Quantum bond vibrations in a C₁₆H₁₂²⁺ skeleton with one five-membered ring and two six-membered rings

In a Su–Schrieffer–Heeger model without Coulomb terms, 14 π electrons in all, each of spin ½, move on 16 carbon atoms, bonded along 1–2–3–4–5–6–7–8–9–10–11–6, 2–16–15–14–3, 4–13–12–7. The one-electron matrix h has −t on each of the 18 bonds, and each t is the coordinate of its own untruncated oscillator, with the potential (t − 1)²/κ and the quantum ω. In units of an unstrained bond's hopping, κ = 0.6 and ω = 0.2. Enclose the ground energy E, counted from the free oscillators' zero-point energy.

Bounds are rounded outwards (lower ones down, upper ones up), and both terms of a bond's energy are rounded so as to lower it. The tables' gaps come from the printed numbers.

At t = 1, det(x + h) = (x − 1)(x + 1)(x¹⁴ − 17x¹² + 111x¹⁰ − 2x⁹ − 353x⁸ + 20x⁷ + 572x⁶ − 62x⁵ − 443x⁴ + 68x³ + 130x² − 18x − 9). The occupied Hückel levels are −2.409, −2.173, −1.642, −1.318, −1.110, −1.000, −0.703, which before rounding give −20.711. A Lewis structure that doubles 1–2, 3–14, 4–13, 5–6, 7–12, 8–9, 10–11, at t = 1.6, gives E ≤ −7·2.6 = −18.2.

At any geometry the electrons' energy is at least −tr|X| − 2μ, with X = h − μ, and tr|X| ≤ tr(A + XA⁻¹X)/2 for every matrix A > 0. That is quadratic in the t's, so H lies above a set of softened harmonic oscillators. For μ = 0 and a diagonal A, each atom adds −A/2. A bond gains −ct², with c the mean of 1/A on its two atoms, and its ground energy is −c/(1 − κc) + (ω/2)(√(1 − κc) − 1).
A = 2.1, as in McClelland's bound, gives E ≥ −16·1.05 − 18(0.6667 + 0.0155) = −29.0796. Better, take A = 1.5 on the one atom with one bond, 2 on the ten atoms with two bonds and 2.4 on the five atoms with three bonds:
one bond of type 1–3: c = 13/24, 1 − κc = 27/40, energy −0.8025 − 0.0179
six bonds of type 2–2: c = 1/2, 1 − κc = 7/10, energy −0.7143 − 0.0164
eight bonds of type 2–3: c = 11/24, 1 − κc = 29/40, energy −0.6322 − 0.0149
three bonds of type 3–3: c = 5/12, 1 − κc = 3/4, energy −0.5556 − 0.0134
So E ≥ −(1·1.5 + 10·2 + 5·2.4)/2 − 1·0.8204 − 6·0.7307 − 8·0.6471 − 3·0.569 = −28.8384.

From above, relaxing the bonds to t = 1 + κp, with p the bond order, moves the levels to −3.20, −2.88, −2.24, −1.81, −1.48, −1.46, −1.03, at an elastic cost of 3.763. From the unrounded levels, that determinant gives E ≤ −24.446, and mixing in states with one phonon and one electron–hole pair gives E ≤ −24.564 (20 ms). The unrounded levels' HOMO–LUMO gap goes from 0.270 to 0.531. The tables give upper minus lower bound relative to the upper bound's gain over Hückel, here 3.853. The choice A = |X|, with μ at the Fermi level, makes the inequality exact at one geometry. At the relaxed one its diagonal is 1.42, 2.17, 1.95, 2.14, 1.70, 2.17, 2.12, 1.80, 1.84, 1.87, 1.78, 1.81, 1.81, 1.71, 1.82, 1.61. The first two rows are worked above, and each later bound is a separate certificate with a full matrix A.
A | E ≥ | gap
a number | −29.0796 | 117%
by number of bonds | −28.8384 | 111%
|X| with every t ≈ 1.34 | no bound: the oscillators are unstable | undefined
|X| at the relaxed geometry | −25.165 | 16%
optimized (10 ms) | −25.051 | 13%

At the relaxed geometry the comparison potential touches the true one and is convex, so for classical nuclei that geometry is the global minimum (to 10⁻⁶ in energy). The optimized A leaves frequencies of 0.49 to 0.85 times ω. Against the determinant it loses 0.605, 11% of that in the potential's minimum and 89% in zero-point energy, while the phonon admixture gains 0.118. Uncertified:
bonds | Hückel p | relaxed t | mean t in the lower bound
1–2 | 0.76 | 1.48 | 1.46
2–3 | 0.38 | 1.20 | 1.21
2–16 | 0.49 | 1.29 | 1.27
3–4 | 0.58 | 1.38 | 1.32
3–14 | 0.43 | 1.23 | 1.28
4–5 | 0.47 | 1.29 | 1.31
4–13 | 0.51 | 1.27 | 1.30
5–6 | 0.61 | 1.38 | 1.35
6–7 | 0.50 | 1.30 | 1.29
6–11 | 0.52 | 1.30 | 1.31
7–8 | 0.62 | 1.37 | 1.34
7–12 | 0.48 | 1.27 | 1.30
8–9 | 0.64 | 1.40 | 1.39
9–10 | 0.63 | 1.36 | 1.37
10–11 | 0.69 | 1.44 | 1.40
12–13 | 0.77 | 1.49 | 1.43
14–15 | 0.72 | 1.45 | 1.40
15–16 | 0.54 | 1.32 | 1.35

one change | range of relaxed t | E ≥, relaxed A | E ≥, optimized A | E ≤ | gap
ω = 0.03 | as above | −24.555 | −24.550 | −24.466 | 2.2%
ω = 0.3 | as above | −25.524 | −25.310 | −24.612 | 18%
ω = 0.5 | as above | −26.241 | −25.787 | −24.695 | 27%
ω = 1 | as above | −28.036 | −26.838 | −24.856 | 48%
κ = 0.1 | 1.04 to 1.08 | −21.472 | −21.463 | −21.355 | 17%
κ = 0.2 | 1.07 to 1.16 | −22.221 | −22.197 | −21.998 | 15%
κ = 0.3 | 1.11 to 1.24 | −22.962 | −22.920 | −22.640 | 15%
κ = 1.2 | 1.36 to 2.01 | unstable | −29.252 | −28.414 | 11%
κ = 1.5 | 1.43 to 2.28 | unstable | −31.355 | −30.346 | 10%